Two equal rooms joined by two doors

The hard box 0 < x < 12, 0 < y < 11 has a thin hard wall at x = 6, open for 0 < y < 1 and 2 < y < 11. Bound the lowest levels of the continuum −∇².

Bounds, including those on the lowest level's shift, are rounded outwards (lower ones down, upper ones up). Gaps and the shift come from the printed numbers.

Without the wall, the first levels are 265π²/17424 = 0.1501 and 157π²/4356 = 0.3557. With the doors shut, the first is 157π²/4356 = 0.3557. At energy E, the mode sin qy with q = mπ/11 has κ = √(q² − E), and with unit value at the wall and zero at both ends, its slope drops there by D = 2κ coth 6κ.

Weinstein's method lowers the levels by relaxing ψ = 0 on the wall to the single condition ∫gψ dy = 0. Take g = 1 on (1, 1.25), 1 on (1.25, 1.75) and 4 on (1.75, 2), so that G = ∫g sin qy dy = [cos(q) + 3 cos(7q/4) − 4 cos(2q)]/q. At E = 0.163:

m | κ | D | G | G²/D ≤
1 | 0.285365i | −0.08124 | 0.7966 | −7.811
2 | 0.40406 | 0.8209 | 1.4032 | 2.399
3 | 0.7557 | 1.512 | 1.6785 | 1.864
4 | 1.0687 | 2.1374 | 1.5657 | 1.147
5 | 1.3697 | 2.739 | 1.106 | 0.447
6 | 1.6654 | 3.331 | 0.424 | 0.054
7 | 1.958 | 3.916 | −0.304 | 0.024
8 | 2.249 | 4.498 | −0.8973 | 0.180
9 | 2.5385 | 5.077 | −1.222 | 0.295
10 | 2.8273 | 5.655 | −1.218 | 0.263

The later terms add at most 0.823, for a total of at most −0.315. A negative total means that the constraint removes the one level below E, so λ₁ ≥ 0.163. From above, let ψ solve −∇²ψ = Eψ in each room. Across the doors it is piecewise linear, with 0 at the ends and 0 at 0.5, 1 at 2.5 and 2 at 6.5. Its transform is F = [−2 sin(2q) + 7/4 sin(5q/2) + 25/36 sin(13q/2)]/q². At E = 0.169:

m | κ | D | F | F²D ≤
1 | 0.2956908i | −0.121942 | 8.96244 | −9.795
2 | 0.3966 | 0.8069 | −1.4176 | 1.622
3 | 0.7517 | 1.504 | −1.3107 | 2.584
4 | 1.066 | 2.132 | −0.2964 | 0.188
5 | 1.36754 | 2.7351 | −0.58436 | 0.934
6 | 1.6636 | 3.327 | −0.5843 | 1.136
7 | 1.9565 | 3.913 | 0.030 | 0.004
8 | 2.2475 | 4.495 | 0.2985 | 0.401
9 | 2.5373 | 5.075 | 0.225 | 0.257
10 | 2.8263 | 5.653 | 0.2707 | 0.415

The later terms add at most 1.939, for a total of at most −0.315. This has the sign of ∫|∇ψ|² − Eψ², so λ₁ ≤ 0.169. With several functions of each kind the sums become matrices, whose negative eigenvalues count the levels. The first row below starts afresh, with a constant g on each piece of wall and a single hat function in each door, and later rows subdivide these, most finely near the wall's tips. Levels that the first row already fixes to within 0.05% are left out.

functions g, ψ | λ₁ | λ₃ | λ₅ | λ₁'s gap/shift | time
1, 2 | 0.162 to 0.177 | 0.435 to 0.574 | 0.706 to 0.736 | 7.8% | 0.1 s
4, 5 | 0.1635 to 0.1677 | 0.438 to 0.503 | 0.7078 to 0.7169 | 2.2% | 0.2 s
8, 12 | 0.16382 to 0.16445 | 0.4392 to 0.4447 | 0.7080 to 0.7094 | 0.33% | 0.1 s
18, 27 | 0.163924 to 0.163993 | 0.4395 to 0.4402 | 0.7081 to 0.7083 | 0.036% | 0.3 s

The shift of λ₁ from the shut room is 0.1917 to 0.1918, and the table divides by the first. This shift is also the splitting from the lowest odd state, since that ignores the doors.